A wire with two sharp bends

A hard-walled strip of width 1 has mitred corners. Its centre line comes from infinity, turns 150° left at A, runs 3, turns 120° right at B, and goes on for ever. Bound the eigenvalues λₙ of −∇² below the continuum's edge π².

Bounds are rounded outwards (lower ones down, upper ones up), and the sector's radius is rounded down. Gaps and binding energies come from the printed numbers.

A 30° sector of radius 3.863 fits into the outer corner at A, out to the inner corner. The first zero of J₆ is below 9.937, so λ₁ ≤ (9.937/3.863)² ≤ 6.618, which is already below the edge.

Let the two leads start 1/4 beyond the first and last inner corners. Cut each lead off. A hard wall at the cut raises the levels. A Robin wall with the coefficient κ = √(t − ε), where t is that lead's threshold, can only lower any level that lies below the energy ε. With ε at the edge, finite elements (Lehmann–Goerisch from below, Ritz from above) bracket the count:

lead kept, in widths | Robin levels ≥ | hard levels ≤ | count | time
0 | 5.596, 7.635, 10.39 | 5.977, 8.718, 11.44 | 2 | 0.2 s
1/2 | 5.751, 7.937, 10.25 | 5.809, 8.204, 10.95 | 2 | 0.3 s
3/2 | 5.775, 8.046, 10.10 | 5.785, 8.071, 10.57 | 2 | 0.3 s

Putting ε at each level gives the lower bounds below, and trial tails that decay at the rate κ give the upper ones. Binding is the edge minus the upper bound.

n | κ | lower | upper | binding/edge | gap/binding
1 | 2.021 | 5.7756 | 5.7821 | 41.4% | 0.16%
2 | 1.344 | 8.0567 | 8.0606 | 18.3% | 0.22%

So exactly two levels lie below the edge. By the same method, a lone bend has its lowest level in [7.9131, 7.9186] at 120° and [5.8233, 5.8309] at 150°. So by the upper bounds λ₁ binds 1.01 times as strongly as the sharpest bend alone. The table gives the trial probabilities (uncertified).

n | AB | both ends
1 | 51.0% | 49.0%
2 | 44.5% | 55.5%